Sturmian bounds for Li₃H₃¹¹⁺ as a piece of the face-centred cubic lattice

Nuclei 1–6, of charges 1, 3, 1, 3, 3, 1, are fixed at (0,0,0), (0,1,1), (0,2,0), (1,0,1), (1,2,1) and (2,1,1), in units of 0.6/√2. An electron in ℝ³, at distances r₁, …, r₆ from them, has H = −½Δ − 1/r₁ − 3/r₂ − 1/r₃ − 3/r₄ − 3/r₅ − 1/r₆ in atomic units. We enclose its ground energy E.

Bounds are rounded outwards (lower ones down, upper ones up), and the ratios Mv/v up for E's lower bound and down for its upper one. Gaps and percentages of −E come from the printed bounds.

The point group Cs makes the sites within {1,3} and {4,5} equivalent. The table gives the distances Rᵢⱼ, the potential of the other charges Zⱼ, and ⟨H⟩ (rounded up) in each nucleus's own 1s orbital. Distances, overlaps and matrices are shown rounded, but used unrounded.
site | to 1 | to 2 | to 3 | to 4 | to 5 | to 6 | Σ Zⱼ/Rᵢⱼ | 1s energy
1 | 0 | 0.6 | 0.849 | 0.6 | 1.04 | 1.04 | 15.0 | −9.32
2 | 0.6 | 0 | 0.6 | 0.6 | 0.6 | 0.849 | 14.5 | −17.9
4 | 0.6 | 0.6 | 1.04 | 0 | 0.849 | 0.6 | 12.8 | −16.6
6 | 1.04 | 0.849 | 1.04 | 0.6 | 0.6 | 0 | 15.5 | −9.45
Site 2 gives E ≤ −17.9, and merging all 12 units of charge gives E ≥ −72.

In the inner product of −½Δ + k²/2, k/rᵢ = Σₙ Pᵢₙ/n, where Pᵢₙ projects on the n² Sturmians of shell n about site i (hydrogen orbitals, all with exponent k). So H ≥ −k²/2 exactly when K = Σ ZᵢPᵢₙ/n is at most k (Birman–Schwinger). Past shell N, replacing 1/n by 1/(N+1) raises K and gives a lower bound on E, while replacing it by 0 gives an upper bound. As Σₙ Pᵢₙ = 1, either leaves a finite matrix.

For N = 1, K ≤ 6 + ½Σ ZᵢPᵢ₁, and that sum's nonzero eigenvalues are those of Mᵢⱼ = S(Rᵢⱼ)Zⱼ, with the overlap S(R) = (1+kR)e^(−kR). For a positive v, the top one lies between the least and greatest (Mv)ᵢ/vᵢ (Collatz–Wielandt). At k = 7.7, S(0.6) = 0.055, S(0.849) = 0.011 and S(1.04) = 0.0030. Here are M, with its columns summed over equivalent sites, and a v:
M | 1,3 | 2 | 4,5 | 6 | v | Mv/v
1 | 1.011 | 0.166 | 0.175 | 0.003 | 1 | 1.697
2 | 0.111 | 3 | 0.332 | 0.011 | 2 | 3.394
4 | 0.058 | 0.166 | 3.033 | 0.055 | 2 | 3.256
6 | 0.006 | 0.033 | 0.332 | 1 | 1 | 1.737
So K ≤ 6 + 3.394/2 ≤ 7.7, and E ≥ −29.645.
For the upper bound, K ≥ Σ ZᵢPᵢ₁. At k = 4.4, S(0.6) = 0.260, S(0.849) = 0.113 and S(1.04) = 0.058. Here are M, with its columns summed over equivalent sites, and a v:
M | 1,3 | 2 | 4,5 | 6 | v | Mv/v
1 | 1.113 | 0.779 | 0.952 | 0.058 | 1 | 4.633
2 | 0.520 | 3 | 1.559 | 0.113 | 2 | 4.874
4 | 0.317 | 0.779 | 3.340 | 0.260 | 2 | 4.407
6 | 0.115 | 0.340 | 1.559 | 1 | 1 | 4.911
So K reaches 4.407 ≥ 4.4, and E ≤ −9.68.

More shells, with k tuned, give these bounds in interval arithmetic. Only functions invariant under Cs are needed, as the ground state is positive.
N | functions | tail 12/(N+1) | lower | upper | gap/(−E) | time
1 | 4 | 6 | −29.2 | −10.1 | 95% | 20 ms
2 | 18 | 4 | −21.7 | −15.3 | 32% | 10 ms
3 | 48 | 3 | −20.5 | −18.7 | 9.0% | 20 ms
4 | 100 | 12/5 | −20.25 | −19.72 | 2.6% | 20 ms
6 | 294 | 12/7 | −20.13 | −19.96 | 0.85% | 70 ms
8 | 648 | 4/3 | −20.091 | −20.013 | 0.39% | 0.3 s
11 | 1584 | 1 | −20.075 | −20.040 | 0.17% | 2.4 s
From N = 6 to 11 the gap falls like N^−2.6. The upper bound passes site 2's −17.9 by N = 3. An uncertified Ritz calculation in 321 Gaussians gives −20.061.

A cut only misprices the weight beyond it. Here, uncertified, are the N = 11 trial state's weights ⟨Pᵢₙ⟩ in percent, the Gaussians' ⟨1/rᵢ⟩ = −∂E/∂Zᵢ, and the same derivative of the N = 2 lower bound.
site | n=1 | 2 | 3 | 4 | 5 | n>5 | ⟨1/rᵢ⟩ | at N=2
1 | 5.3 | 25.5 | 40.8 | 19.7 | 3.8 | 4.9 | 1.57 | 1.92
2 | 46.2 | 35.9 | 13.5 | 2.0 | 1.0 | 1.4 | 2.89 | 3.49
4 | 22.6 | 31.8 | 29.6 | 10.7 | 2.1 | 3.2 | 2.15 | 2.74
6 | 5.5 | 25.3 | 39.9 | 20.0 | 4.0 | 5.3 | 1.57 | 1.91
So ⟨−½Δ⟩ ≈ −20.06 + 2×1.57 + 3×2.89 + 6×2.15 + 1.57 ≈ 6.2. Cutting only some sites from 8 shells to 2 drops the lower bound from −20.10 to −20.70 for {4,5} (3.0% of −E), −20.39 for {1,3} (1.4%), −20.24 for {6} (0.70%) and −20.20 for {2} (0.50%).

Multiplying every length by t, at N = 8, with the nuclear repulsion U ≥ 83.01/t:
t | E | gap/(−E) | E + U at least
0.25 | [−44.918, −44.892] | 0.058% | 287
0.5 | [−31.395, −31.353] | 0.13% | 134
0.75 | [−24.381, −24.323] | 0.24% | 86.2
1 | [−20.091, −20.013] | 0.39% | 62.9
1.25 | [−17.20, −17.09] | 0.64% | 49.2
1.5 | [−15.13, −14.99] | 0.93% | 40.2
2 | [−12.40, −12.16] | 2.0% | 29.1
E rises with t (Lieb–Simon), so each row's lower bound holds out to the next, starting from −72 at t = 0. That keeps E + U above Li²⁺'s −4.5 for all t ≤ 2.